Free energy of a four-colour plaquette model on the square lattice

Each site of the infinite square lattice has one of the colours a, b, c, d. Counting the distinct colours in it, each 2×2 block has Boltzmann weight 1 with one colour or two colours; 2 with three colours; and is otherwise forbidden. Bound κ = lim Z^(1/N), where Z sums these weights on a rectangle of N sites with free boundaries. The free energy per site is −kT ln κ.

Bounds are rounded outwards (lower ones down, upper ones up). Gaps and percentages come from the printed numbers.

Let λₙ and μₙ be the growth factors of Z per row on an open strip and on a cylinder, with rows of n sites. Building Z column by column instead uses a matrix S that is symmetric, because the weights are mirror symmetric. Rayleigh's principle for S, with half of a strip as trial vector, gives κ^(n−m) ≥ λₙ/λₘ for odd m < n, and tr Sⁿ gives κⁿ ≤ μₙ for even n (Calkin–Wilf).

Each growth factor is the top eigenvalue of a transfer matrix T. Rows equivalent under spatial symmetry or any permutation of the states form one class. Entry (i, j) sums the weights of all rows of class j that can follow one of class i. Rows that are forbidden, or that nothing can follow, are left out.

Strip of 1, on a alone: λ₁ = 4.
Strip of 2, on aa, ab: T = [4 18; 6 18], so λ₂ = 11 + √157 ≈ 23.530.
Cylinder of 2, joined both ways round, on aa, ab: T = [4 30; 10 34], so μ₂ = 19 + 5√21 ≈ 41.913.
Strip of 3, on aaa, aab, aba, abc: T = [4 36 30 54; 6 46 26 54; 10 52 34 48; 9 54 24 57] maps (34, 36, 39, 39) to (4708, 4980, 5410, 5409), so 4980/36 ≤ λ₃ ≤ 5410/39. Numerically, λ₃ ≈ 138.56.
Cylinder of 3, on aaa, aab, abc: T = [4 90 84; 10 110 72; 14 108 89] has the characteristic factor x³ − 203x² + 734x + 19964, so μ₃ ≈ 198.80.
Strip of 4, on aaaa, aaab, aaba, aabb, aabc, abab, abac, abba, abbc, abca, abcd: T = [4 36 60 18 108 54 180 30 54 84 72; 6 46 74 28 136 42 168 26 54 80 84; 10 74 72 26 122 50 170 38 82 72 76; 6 56 52 18 108 34 156 42 88 82 82; 9 68 61 27 141 36 155 44 83 85 83; 18 84 100 34 144 66 176 50 64 48 80; 15 84 85 39 155 44 175 34 83 84 66; 10 52 76 42 176 50 136 34 48 72 96; 9 54 82 44 166 32 166 24 57 86 72; 14 80 72 41 170 24 168 36 86 89 84; 12 84 76 41 166 40 132 48 72 84 109] maps (32, 34, 36, 33, 36, 39, 39, 36, 36, 39, 39) to (26228, 27706, 29350, 26936, 29336, 31872, 31866, 29304, 29304, 31860, 31860), so 29304/36 ≤ λ₄ ≤ 26228/32. Numerically, λ₄ ≈ 815.92.
Cylinder of 4, on aaaa, aaab, aabb, aabc, abab, abac, abcd: T = [4 120 60 336 102 300 96; 10 194 76 376 82 266 120; 10 152 100 424 66 192 144; 14 188 106 483 32 248 124; 34 328 132 256 130 320 128; 25 266 96 496 80 281 72; 16 240 144 496 64 144 209] maps (42, 46, 44, 48, 54, 53, 53) to (50952, 55622, 53536, 58528, 65376, 64347, 64021), so 64021/53 ≤ μ₄ ≤ 58528/48. Numerically, μ₄ ≈ 1214.5.

Each eigenvalue lies between a Rayleigh quotient and the largest ratio (Tv)ᵢ/vᵢ of a positive vector (Collatz–Wielandt), and what follows uses those enclosures unrounded, or the exact values. The table takes the best m, and gives the least gap so far in ln κ over the estimated entropy, Δ ≈ 1.23 per site. The time at n = 5 includes finding μ₅.
n | m | κ ≥ | κ ≤ | gap/Δ | time
2 | 1 | 5.8824 | 6.4741 | 7.8% | <0.01 s
3 | 1 | 5.8856 | – | 7.7% | <0.01 s
4 | 3 | 5.8884 | 5.9034 | 0.21% | <0.01 s
5 | 3 | 5.8884 | – | 0.21% | 0.02 s
6 | 5 | 5.88844 | 5.88905 | 0.0084% | 0.07 s
7 | 5 | 5.88844 | – | 0.0084% | 0.07 s
8 | 7 | 5.888446 | 5.888476 | 0.00041% | 1 s
9 | 7 | 5.888446 | – | 0.00041% | 2 s

Parity matters here: λ₃/λ₂ = 5.88879 exceeds κ and μ₃^(1/3) = 5.836 is below κ.

Altogether 5.888446 ≤ κ ≤ 5.888476, so 1.7729921 ≤ ln κ ≤ 1.7729973. Averaging each interaction independently, like Pauling, gives κ ≈ 4 × 47/32 = 5.8750, whose logarithm lies 0.19% of Δ below the lower bound.